Bounds on the charge gap of octalene in the Hubbard model

The molecule is C₁₄H₁₂, with the SMILES C1=CC=CC2=C(C=C1)C=CC=CC=C2. Its 14 carbons, numbered in that order, have one π orbital each, and the 15 bonds are 1–2–…–8, 9–10–11–12–13–14, 1–8, 5–14 and 6–9. The Hamiltonian is H = −t Σ hᵢⱼ + U Σ nᵢ↑nᵢ↓, where hᵢⱼ = Σσ (c†ᵢσ cⱼσ + h.c.) hops along a bond. Here t = 1 and U = 1.5, so energies are in units of t.

E(N) is the lowest energy of this finite lattice model with N π electrons and any spin. We bound Δ = E(15) + E(13) − 2E(14), the model's ionization energy less its electron affinity.

Bounds are rounded outwards (lower ones down, upper ones up). Differences and percentages come from the printed numbers.

The Hückel levels are ±2.2631, ±1.8019, ±1.5962, ±1.5157, ±1.2470, ±0.4450 and ±0.1826, so 14 free electrons close a shell below a gap of 0.3652. Atom by atom, the frontier orbitals are (0.25, −0.25, −0.30, 0.20, 0.34, −0.34, −0.20, 0.30, −0.20, 0.30, 0.25, −0.25, −0.30, 0.20) at −0.1826 and (0.25, 0.25, −0.30, −0.20, 0.34, 0.34, −0.20, −0.30, −0.20, −0.30, 0.25, 0.25, −0.30, −0.20) at 0.1826. The graph is bipartite, so particle–hole symmetry gives E(15) = E(13) + 1.5.

energy | N = 13 | N = 14 | N = 15 | second difference
free electrons | −17.9204 | −18.1030 | −17.9204 | 0.3652
least interaction energy | 0 | 0 | 1.5 | 1.5
best determinant found (upper bounds) | −13.424 | −12.869 | −11.924 | 0.390
matrix-product state (upper bounds) | −13.928 | −13.419 | −12.428 | 0.482

To prove Δ > 0, lower bounds on E(13) and E(15) must add up to more than 2×(−13.419) = −26.838. For each N we minimize ⟨H⟩ over moments for which ⟨A†B⟩ is a positive semidefinite matrix and ⟨A†(Σnᵢ − N)⟩ = 0, averaging over the four permutations of the atoms that preserve H, and verify the dual solution in interval arithmetic. For N = 13 and 15 every multiplet has a member with total Sᶻ = ½, so that is fixed too. Rung 0 draws A and B from 1, cᵢσ, nᵢ, nᵢ↑nᵢ↓, cᵢ↑cᵢ↓ and the spins Sᵢ, and each later rung adds a family, all together with adjoints, spin-rotated images and i ↔ j.

rung | added | most moments | seconds | E(13) ≥ | E(14) ≥ | E(15) ≥ | Δ ≥ | Δ ≤
0 | – | 346 | 0.7 | −17.921 | −18.104 | −16.421 | −7.504 | 9.852
1 | nᵢ↓cᵢ↑ on the 14 atoms | 494 | 1.1 | −14.546 | −14.024 | −13.046 | −0.754 | 1.692
2 | Sᶻᵢcⱼ↑ + S⁻ᵢcⱼ↓ on the 15 bonds | 1089 | 4.1 | −14.273 | −13.726 | −12.773 | −0.208 | 1.096
3 | Sᶻᵢcₖ↑ + S⁻ᵢcₖ↓ on the 18 pairs i, k two bonds apart | 2362 | 26 | −14.172 | −13.647 | −12.672 | −0.006 | 0.938
4 | c†ᵢσ cⱼσ′ and cᵢσ cⱼσ′ on the 15 bonds | 3202 | 51 | −14.169 | −13.632 | −12.669 | 0.000 | 0.908

At these digits no rung decides the sign of Δ, which the trial states put at 0.482. The last brackets on the three energies are 0.241, 0.213 and 0.241 wide, which makes that on Δ 0.908 wide, or 188% of the trial states' |Δ|.

Rung 3 gives these bounds when it is told less about the sector.

rung 3 with | E(13) ≥ | E(14) ≥ | E(15) ≥ | Δ ≥ | Δ ≤
no condition on Sᶻ | −14.208 | −13.647 | −12.708 | −0.078 | 0.938
only ⟨Σnᵢ⟩ = N | −14.208 | −13.647 | −12.708 | −0.078 | 0.938

These are some of the last rung's uncertified moments, with the symmetry-averaged trial states' in brackets.

moment | N = 13 | N = 14 | N = 15
⟨n₁⟩ | 0.931 (0.932) | 1.000 (1.000) | 1.069 (1.068)
⟨n₃⟩ | 0.927 (0.918) | 1.000 (1.000) | 1.073 (1.082)
⟨n₄⟩ | 0.933 (0.948) | 1.000 (1.000) | 1.067 (1.052)
⟨n₅⟩ | 0.917 (0.903) | 1.000 (1.000) | 1.083 (1.097)
Σ⟨nᵢ↑nᵢ↓⟩ | 2.071 (2.317) | 2.514 (2.719) | 3.071 (3.317)

For other values of U rung 3 gives:

U | E(13) | E(14) | E(15) | Δ ≥ | trial Δ | Δ ≤
1 | [−15.273, −15.135] | [−14.972, −14.832] | [−14.273, −14.135] | 0.118 | 0.394 | 0.674
2 | [−13.197, −12.818] | [−12.461, −12.120] | [−11.197, −10.818] | −0.154 | 0.604 | 1.286
4 | [−10.333, −9.522] | [−8.885, −8.375] | [−6.333, −5.522] | 0.084 | 1.706 | 2.726
8 | [−7.464, −6.407] | [−5.244, −4.832] | [0.536, 1.601] | 2.736 | 4.858 | 5.682
16 | [−5.369, −4.386] | [−2.735, −2.521] | [10.631, 11.603] | 10.304 | 12.259 | 12.687